Stability against breakup of an exciton on a neutral donor with hole mass 1.25 and electron mass 1

Four point charges move in continuous three-dimensional space, with H = Σ pᵢ²/2mᵢ + Σᵢ<ⱼ qᵢqⱼ/rᵢⱼ and ħ = 1. Particles 1 to 4 have charges +1, +1, −1, −1 and masses ∞, 1.25, 1, 1. E is the bottom of the spectrum, with identical particles symmetric in space. Labels such as 13 name groups of particles. Is there a bound state, and by how much?

All bounds are rounded outwards (lower ones down, upper ones up), with T and the required −V rounded up. Percentages come from the printed numbers and, except the first trial function's, are rounded down.

By the HVZ theorem the continuum starts at the lowest breakup into two fragments. A trial energy proves binding only against lower bounds on those. A fragment with no attraction counts as 0, and a pair with attraction −g/r and ν = 1/mᵢ + 1/mⱼ has −g²/(2ν). Triples are bounded below by a verified local energy (Barta) or by their pairs. Upper bounds come from Gaussians or from their own breakups. Rounded outwards:
13, 14: g = 1, ν = 1, energy −0.5
23, 24: g = 1, ν = 1.8, energy [−0.27778, −0.27777]
123, 124: [−0.50080, −0.50000], not shown to be below its pair 13
134: [−0.53050, −0.52774], at least 5.5% below its pair 13
234: [−0.29238, −0.29066], at least 4.6% below its pair 23

The breakups, up to symmetry, are:
fragments | their charges | energy
13 + 24 | 0, 0 | [−0.77778, −0.77777]
134 + 2 | −1, +1 | [−0.53050, −0.52774]
123 + 4 | +1, −1 | [−0.50080, −0.50000]
234 + 1 | −1, +1 | [−0.29238, −0.29066]
12 + 34 | +2, −2 | 0
The lowest is 13 + 24.

A first trial function is exp(−Σ aᵢⱼrᵢⱼ²), with a₁₃ = a₁₄ = 0.13, a₂₃ = a₂₄ = 0.036 and the rest zero. Its kinetic energy is (3/2)Σaν ≈ (3/2)(2 × 0.13 × 1 + 2 × 0.036 × 1.8) ≈ 0.584. Each ⟨1/r⟩ is √(8/(πΩ)), where Ω is the pair's resistance in a network of conductances aᵢⱼ: Ω₁₂ = 17.74, Ω₁₃ = Ω₁₄ = 6.858, Ω₂₃ = Ω₂₄ = 16.90, Ω₃₄ = 12.05. The potential energy is 0.3789 − 2 × 0.6094 − 2 × 0.3882 + 0.4597 ≈ −1.157. The total, about −0.573, is 26% short of −0.77778.

Sums of such Gaussians, symmetrized and with every aᵢⱼ locally optimized as a random search adds terms, under a growing cap on their widths, give in ball arithmetic the upper bounds U. Margins are relative, and rounded down.
Gaussians | U | margin below −0.77778 | seconds
1 | −0.675 | −13.3% | 0.03
3 | −0.770 | −1.01% | 0.08
8 | −0.805 | 3.49% | 0.3
20 | −0.81749 | 5.10% | 1.1
60 | −0.81975 | 5.39% | 3.1
200 | −0.81994 | 5.42% | 12

U first passes −0.77778 with eight Gaussians. The system is bound, by at least 0.0421. A separate splitting of H into triples gives E ≥ −0.9478, so the binding energy is at most 0.171.

In the last trial state (⟨1/r⟩ is rounded so as to raise the energy, and ⟨r⟩ is uncertified):
pairs | qᵢqⱼ | ⟨1/r⟩ | ⟨r⟩ | ⟨r⟩ of the pair alone
12 | +1 | 0.37407 | 3.36 | –
13, 14 | −1 | 0.73780 | 2.25 | 1.50
23, 24 | −1 | 0.46036 | 3.18 | 2.70
34 | +1 | 0.38239 | 3.45 | –
Its potential energy is thus V ≤ −1.6398, and its kinetic energy is found to be T ≤ 0.17289/m₂ + 0.34082/m₃ + 0.34082/m₄. For other masses the same state, best dilated, gives E ≤ −V²/(4T). That proves binding if it's below each breakup whose fragments don't have opposite charges, since a 1/r tail binds any that do. For example:
change | T | E ≤ | those breakups ≥ | verdict
m₂ × 0.5 | 0.95827 | −0.7015 | −0.6924 (13 + 24) | bound
m₂ × 0.9 | 0.83532 | −0.8047 | −0.7648 (13 + 24) | bound
m₂ × 1.1 | 0.80738 | −0.8326 | −0.7895 (13 + 24) | bound
m₂ × 2 | 0.75080 | −0.8953 | −0.8572 (13 + 24) | bound
m₃ × 0.5 | 1.1608 | −0.5791 | −0.6786 (14 + 23) | undecided
m₃ × 0.9 | 0.85783 | −0.7836 | −0.7617 (14 + 23) | bound
m₃ × 1.1 | 0.78897 | −0.8520 | −0.8278 (13 + 24) | bound
m₃ × 2 | 0.64955 | −1.0349 | −1.2778 (13 + 24) | undecided
m₃ and m₄ × 0.5 | 1.5016 | −0.4476 | −0.4286 (13 + 24) | bound
m₃ and m₄ × 0.9 | 0.89569 | −0.7505 | −0.7117 (13 + 24) | bound
m₃ and m₄ × 1.1 | 0.75799 | −0.8868 | −0.8426 (13 + 24) | bound
m₃ and m₄ × 2 | 0.47914 | −1.4030 | −1.3847 (13 + 24) | bound
At the original masses it's enough that −V ≥ 1.5972 > √(4 × 0.81996 × 0.77778). The repulsions add up to at most 0.7565 and can only raise thresholds, so they could all be 5.6% stronger.

Suppose that only one level of the trial state's symmetry lay below ρ = −0.77778, which isn't proved. With the state's variance of 0.0138 and ρ − U ≥ 0.0421, Temple's inequality would give E ≥ −0.8199444 − 0.0138/0.0421 ≥ −1.148, no better than −0.9478. A further calculation, which weights the residual by the inverse kinetic energy (Lehmann and Goerisch), would give −0.820268. Without the hypothesis, this shows only that some level lies between that value and ρ.